Handy–Bessis bounds for the well x⁸ + 3x⁷ − 2x³ + 5x

A particle on the whole line has H = ½p² + V, with V = x⁸ + 3x⁷ − 2x³ + 5x and ħ = m = 1. Bound the lowest level, E₀.

Bounds, including derived ones, are rounded outwards (lower ones down, upper ones up). Widths come from the printed numbers.

The lowest state has no node, so μₜ = ∫xᵗψ dx are the moments of a positive measure. For a test function h, (H − E)h = R with
  R = −0.5h″ + (x⁸ + 3x⁷ − 2x³ + 5x − E)h.
At E = E₀, ∫Rψ dx = 0. Taking h = xᵗ gives
  μₜ₊₈ + 3μₜ₊₇ − 2μₜ₊₃ + 5μₜ₊₁ − Eμₜ − 0.5t(t − 1)μₜ₋₂ = 0
With μ₀ = 1, in terms of E, μ₁, μ₂, μ₃, μ₄, μ₅, μ₆ and μ₇,
  μ₈ = E − 5μ₁ + 2μ₃ − 3μ₇
  μ₉ = −3E + 15μ₁ + Eμ₁ − 5μ₂ − 6μ₃ + 2μ₄ + 9μ₇
  μ₁₀ = 1 + 9E − 45μ₁ − 3Eμ₁ + 15μ₂ + Eμ₂ + 13μ₃ − 6μ₄ + 2μ₅ − 27μ₇
  μ₁₁ = −3 − 27E + 138μ₁ + 9Eμ₁ − 45μ₂ − 3Eμ₂ − 39μ₃ + Eμ₃ + 13μ₄ − 6μ₅ + 2μ₆ + 81μ₇

Their Hankel matrix must be positive. For instance,
  μ₆μ₈ − μ₇² = Eμ₆ − 5μ₁μ₆ + 2μ₃μ₆ − 3μ₆μ₇ − μ₇² ≥ 0
Where that fails, some h has R > 0, which the integral above forbids at E₀. At E = −290,
  h = x⁴ + 10.4x³ + 40.3x² + 68.96x + 43.986
  h″ = 12x² + 62.4x + 80.6
  R = x¹² + 13.4x¹¹ + 71.5x¹⁰ + 189.86x⁹ + 250.866x⁸ + 129.958x⁷ − 20.8x⁶ − 75.6x⁵ + 204.08x⁴ + 3129.528x³ + 12025.8x² + 20187.13x + 12715.64
R is positive, with minimum 0.027 at x ≈ −2.61. As h > 0 too, the local energy E + R/h exceeds E, and E₀ > −290 (Barta).
At E = −256,
  h = x⁶ + 15.6x⁵ + 101x⁴ + 347.37x³ + 669.38x² + 685.286x + 291.2286
  h″ = 30x⁴ + 312x³ + 1212x² + 2084.22x + 1338.76
  R = x¹⁴ + 18.6x¹³ + 147.8x¹² + 650.37x¹¹ + 1711.49x¹⁰ + 2691.426x⁹ + 2315.8866x⁸ + 676.6858x⁷ − 360.74x⁶ + 3159.84x⁵ + 26207.278x⁴ + 91535.1628x³ + 174181.71x² + 175847.249x + 73885.1416
R is positive, with minimum 0.0026 at x ≈ −2.78. Here h changes sign at x ≈ −2.87 and −2.36. Kept only where h < 0, so that hR < 0, the test function is a trial state of energy below E, so E₀ < −256.
The table has the best bounds found as more moments are used, each with an exactly checked h. Diagonalization guides the search for E. The interval's width is relative to the first excitation energy, E₁ − E₀ ≈ 46.9.

moments up to | matrix size | E₀ | width | seconds
x⁸ | 5 | ≥ −300 | — | 0.02
x¹⁰ | 6 | ≥ −300 | — | 0.03
x¹² | 7 | ≥ −285 | — | 0.04
x¹⁴ | 8 | [−284, −261] | 0.49 | 0.06
x¹⁶ | 9 | [−278.4, −268] | 0.22 | 0.06
x²⁰ | 11 | [−275.9, −274.1] | 0.038 | 0.09
x²⁴ | 13 | [−274.97, −274.62] | 0.0075 | 0.1
x²⁸ | 15 | [−274.777, −274.712] | 0.0014 | 0.2
x³² | 17 | [−274.763, −274.749] | 3.0×10⁻⁴ | 0.3
x⁴⁰ | 21 | [−274.75690, −274.7559] | 2.1×10⁻⁵ | 1

Any positive factor may multiply both the measure and the test function, which changes the recursion. With moments up to x²⁰, and factors scaled to the diagonalized state's size:

factor | E₀ | width
exp(−0.015x²) | [−276.0, −274.1] | 0.041
exp(−0.04x²) | [−276.0, −274.1] | 0.041
exp(−0.1x²) | [−276.0, −274.2] | 0.038
exp(−0.001x⁴) | [−275.9, −274.1] | 0.038
exp(−0.003x⁴) | [−276.0, −274.2] | 0.038
exp(−0.007x⁴) | [−275.9, −274.2] | 0.036

With the factor exp(−0.007x⁴),
  R = −0.5h″ + 0.028x³h′ + (x⁸ + 3x⁷ − 0.000392x⁶ − 2x³ + 0.042x² + 5x − E)h
  μₜ₊₈ + 3μₜ₊₇ − 0.000392μₜ₊₆ − 2μₜ₊₃ + 0.014(2t + 3)μₜ₊₂ + 5μₜ₊₁ − Eμₜ − 0.5t(t − 1)μₜ₋₂ = 0
At E = −286,
  h = x⁶ + 10x⁵ + 40x⁴ + 93x³ + 173x² + 253.7x + 176.19
  h′ = 6x⁵ + 50x⁴ + 160x³ + 279x² + 346x + 253.7
  h″ = 30x⁴ + 200x³ + 480x² + 558x + 346
  R = x¹⁴ + 13x¹³ + 69.999608x¹² + 212.99608x¹¹ + 451.98432x¹⁰ + 770.663544x⁹ + 917.432184x⁸ + 455.2905496x⁷ + 156.09093352x⁶ + 2725.718x⁵ + 11399.554x⁴ + 27028.379x³ + 50513.89998x² + 73160.15x + 50217.34
R is positive, with minimum 0.011 at x ≈ −2.61. Also h > 0, so E₀ > −286.
At E = −260,
  h = x⁸ + 14x⁷ + 80x⁶ + 248x⁵ + 520x⁴ + 1026.2x³ + 1946.9x² + 2387.93x + 1230.097
  h′ = 8x⁷ + 98x⁶ + 480x⁵ + 1240x⁴ + 2080x³ + 3078.6x² + 3893.8x + 2387.93
  h″ = 56x⁶ + 588x⁵ + 2400x⁴ + 4960x³ + 6240x² + 6157.2x + 3893.8
  R = x¹⁶ + 17x¹⁵ + 121.999608x¹⁴ + 487.994512x¹³ + 1263.96864x¹² + 2584.102784x¹¹ + 4997.56216x¹⁰ + 8076.5597296x⁹ + 8243.9238152x⁸ + 6734.49093144x⁷ + 20039.197801976x⁶ + 63021.5012x⁵ + 134545.9362x⁴ + 271773.4611x³ + 515065.314074x² + 623933.685x + 317878.32
R is positive, with minimum 0.011 at x ≈ −2.45. Here h changes sign at x ≈ −2.87 and −2.38, so E₀ < −260.

moments up to | E₀ with this factor | width | seconds
x⁸ | ≥ −300 | — | 0.02
x¹⁰ | [−299, 462] | 16 | 0.07
x¹² | [−285, −2] | 6.0 | 0.07
x¹⁴ | [−283, −258] | 0.53 | 0.07
x¹⁶ | [−278.8, −269] | 0.21 | 0.09
x²⁰ | [−275.9, −274.2] | 0.036 | 0.1
x²⁴ | [−274.93, −274.59] | 0.0072 | 0.2
x²⁸ | [−274.775, −274.713] | 0.0013 | 0.3
x³² | [−274.764, −274.7516] | 2.6×10⁻⁴ | 0.4
x⁴⁰ | [−274.75695, −274.7561] | 1.8×10⁻⁵ | 2

Together, these bounds put E₀ in [−274.75690, −274.7561].

Let E* be the lowest level for V = x⁸ + 1.5x⁷ − 2x³ + 5x. With test functions exp(−0.007x⁴) h,
  R = −0.5h″ + 0.028x³h′ + (x⁸ + 1.5x⁷ − 0.000392x⁶ − 2x³ + 0.042x² + 5x − E)h
  μₜ₊₈ + 1.5μₜ₊₇ − 0.000392μₜ₊₆ − 2μₜ₊₃ + 0.014(2t + 3)μₜ₊₂ + 5μₜ₊₁ − Eμₜ − 0.5t(t − 1)μₜ₋₂ = 0
  μ₈ = (125000E − 625000μ₁ − 5250μ₂ + 250000μ₃ + 49μ₆ − 187500μ₇)/125000
  μ₉ = (−375000E + 1875000μ₁ + 250000Eμ₁ − 1234250μ₂ − 767500μ₃ + 500000μ₄ − 147μ₆ + 562598μ₇)/250000
At E = −3,
  h = x⁴ + 4x³ + 3x² − x + 3
  h′ = 4x³ + 12x² + 6x − 1
  h″ = 12x² + 24x + 6
  R = x¹² + 5.5x¹¹ + 8.999608x¹⁰ + 3.498432x⁹ + 1.498824x⁸ + 2.500392x⁷ − 7.847176x⁶ − 0.496x⁵ + 25.294x⁴ + 20.93x³ − 1.874x² + 6
R is positive, with minimum 0.56 at x ≈ −1.17. Also h > 0, so E* > −3.
At E = 0,
  h = x⁶ + 5x⁵ + 2x⁴ − 16x³ − 4x² + 20x − 2
  h′ = 6x⁵ + 25x⁴ + 8x³ − 48x² − 8x + 20
  h″ = 30x⁴ + 100x³ + 24x² − 96x − 8
  R = x¹⁴ + 6.5x¹³ + 9.499608x¹² − 13.00196x¹¹ − 28.000784x¹⁰ + 12.006272x⁹ + 18.211568x⁸ − 1.09784x⁷ + 57.308784x⁶ + 15.984x⁵ − 135.392x⁴ − 64.6x³ + 87.916x² + 38x + 4
R is positive, with minimum 0.21 at x ≈ −0.197. Here h changes sign at x ≈ −1.66 and 0.103, so E* < 0.
Moments up to x⁴⁰ put E* in [−1.667687, −1.667666], and E* − E₀ in [273.088413, 273.089234].